Casimir bounds for Fe₈ as a singly bridged double cubane

All 8 sites are Fe³⁺ (s = 5/2). H = Σ J Sᵢ·Sⱼ over 13 bonds (model values, cm⁻¹):
J = 60 on 4–5
J = 40 on 1–2, 1–3, 1–4, 2–3, 2–4, 3–4, 5–6, 5–7, 5–8, 6–7, 6–8, 7–8
Bound E₀, the lowest of its 1,679,616 energies, by splitting H into solvable pieces.

Bounds are rounded outwards (lower ones down, upper ones up). Gaps, the slack and its shares come from the printed numbers.

If H is a sum of pieces, E₀ is at least the sum of their lowest eigenvalues. S(A) sums the spins on the sites A, so S(A)² = Σ s(s+1) + 2Σ Sᵢ·Sⱼ. Two such spins of sizes a and b, coupled to c (written a ⊗ b → c), have S(A)·S(B) = [c(c+1) − a(a+1) − b(b+1)]/2. Images are under the 72 symmetries generated by (2 3), (7 8), (6 7), (1 2) and (1 6)(2 7)(3 8)(4 5).

Minimizing each bond, E₀ ≥ −12×40×(5/2)×(5/2 + 1) − 60×(5/2)×(5/2 + 1) = −4725. That would need S₄·S(1,2,3,5) = −4×8.75 = −35, below its minimum −27.5.

A star is a site with some of its neighbours. A linear program shares the couplings among stars:
  20 S₁·S(2,3,4) ≥ −20×(5/2)×(15/2 + 1) = −425; likewise S₂·S(1,3,4), S₃·S(1,2,4), S₆·S(5,7,8), S₇·S(5,6,8) and S₈·S(5,6,7)
  10 S₄·S(1,2,5) ≥ −10×(5/2)×(15/2 + 1) = −212.5; likewise S₄·S(1,3,5), S₄·S(2,3,5), S₅·S(4,6,7), S₅·S(4,6,8) and S₅·S(4,7,8)
Pairs in several pieces get their full J: 2×20 = 40 on 1–2; 20 + 2×10 = 40 on 1–4; 6×10 = 60 on 4–5 (and pairs equivalent by symmetry). So E₀ ≥ −6×425 − 6×212.5 = −3825. No weights do better: ⟨Sᵢ·Sⱼ⟩ = −7.5 on 1–2, 1–3, 2–3, 6–7, 6–8, 7–8; −6.25 on 1–4, 2–4, 3–4, 5–6, 5–7, 5–8; −8.75 on 4–5 obeys all such inequalities at this energy. But it makes S(1,2,3,4)² = 35 + 2×(−3×7.5 − 3×6.25) = −47.5, below its minimum 0.

Adding triangles and tetrahedra:
  20 S(1,2,3,4)² ≥ 0; likewise S(5,6,7,8)²
  60 S₄·S₅ ≥ −60×(5/2)×(5/2 + 1) = −525
Subtract the squares' s(s+1) terms, 160×8.75 = 1400. So E₀ ≥ −525 − 1400 = −1925. Bicliques such as S(1,2)·S(3,4) gain nothing.

S(A)², S(B)² and S(A)·S(B) commute, so mixed pieces are solvable too, bonded or not:
  30 S₄·S(1,2,3,5) + 7 S(1,2,3,5)² is least at 5/2 ⊗ 5 → 5/2: 30×(−15) + 7×30 = −240 [2 images]
  10 S₄·S(1,2,3) + 6 S(1,2,3)² is least at 5/2 ⊗ 5/2 → 0: 10×(−8.75) + 6×8.75 = −35 [2 images]
  −14 S₄·S(6,7,8) + 7 S(6,7,8)² is least at 5/2 ⊗ 5/2 → 5: −14×6.25 + 7×8.75 = −26.25 [2 images]
Pairs in several pieces get their full J: 2×14 + 12 = 40 on 1–2; 30 + 10 = 40 on 1–4; 14 − 14 = 0 on 1–5; 2×30 = 60 on 4–5 (and pairs equivalent by symmetry). Subtract the squares' s(s+1) terms, 134×8.75 = 1172.5. So E₀ ≥ −2×240 − 2×35 − 2×26.25 − 1172.5 = −1775.

Any state's mean energy bounds E₀ from above. A collinear state with 2, 3, 5, 6 down frustrates 1–4, 2–3, 5–6, 7–8 and gives −375 − 8×250 + 4×250 = −1375. In a coupled state Sᵢ acts as gᵢS(A) (projection theorem), with g = 1 at first. Joining A to B adds the energy K times the product S(A)·S(B), where K = Σ J gᵢgⱼ over the bonds between them:
  Align S(2,5) to 5: g = 1/2.
  Align S(4,8) to 5: g = 1/2.
  S₁ with S₃, 5/2 ⊗ 5/2 → 0: product (0 − 8.75 − 8.75)/2 = −8.75, K = 40, energy −350.
  S₆ with S₇, 5/2 ⊗ 5/2 → 0: product (0 − 8.75 − 8.75)/2 = −8.75, K = 40, energy −350.
  S(2,5) with S(4,8), 5 ⊗ 5 → 0: product (0 − 30 − 30)/2 = −30, K = 2×40×(1/2)×(1/2) + 60×(1/2)×(1/2) = 35, energy −1050.
So E₀ ≤ −2×350 − 1050 = −1750, with S = 0.

method | certified E₀ | relative gap to −1752.1
13 bonds | ≥ −4725.0 | 170%
+ 46 stars | ≥ −3825.0 | 118%
+ 10 triangles and tetrahedra | ≥ −1925.0 | 9.9%
+ 6 bicliques | ≥ −1925.0 | 9.9%
6 pieces as above | ≥ −1775.0 | 1.3%
SDP, ⟨O†O⟩ ≥ 0 for O linear in the spins (5 moments, <0.1 s) | ≥ −1925.1 | 9.9%
SDP, O quadratic (37 moments, <0.1 s) | ≥ −1759.7 | 0.43%
collinear | ≤ −1375.0 | 22%
coupled | ≤ −1750.0 | 0.12%
matrix-product state (18 multiplets kept, S = 0, 1 s) | ≤ −1752.1 | 0

Uncertified ⟨Sᵢ·Sⱼ⟩, averaged over images, in the matrix-product state (coupled state in brackets): −2.92 (−2.92) on 1–2, −2.57 (−2.50) on 1–4, −7.26 (−7.50) on 4–5. The last split's slack, −1752.1 + 1775 = 22.9, divides among its pieces by how far their means in that state (from unrounded correlations) exceed their minima:
piece | mean | minimum | share with images
10 S₄·S(1,2,3) + 6 S(1,2,3)² | −24.55 | −35 | 91%
30 S₄·S(1,2,3,5) + 7 S(1,2,3,5)² | −239.49 | −240 | 4%
−14 S₄·S(6,7,8) + 7 S(6,7,8)² | −25.81 | −26.25 | 4%
Rounding makes the shares total 99%.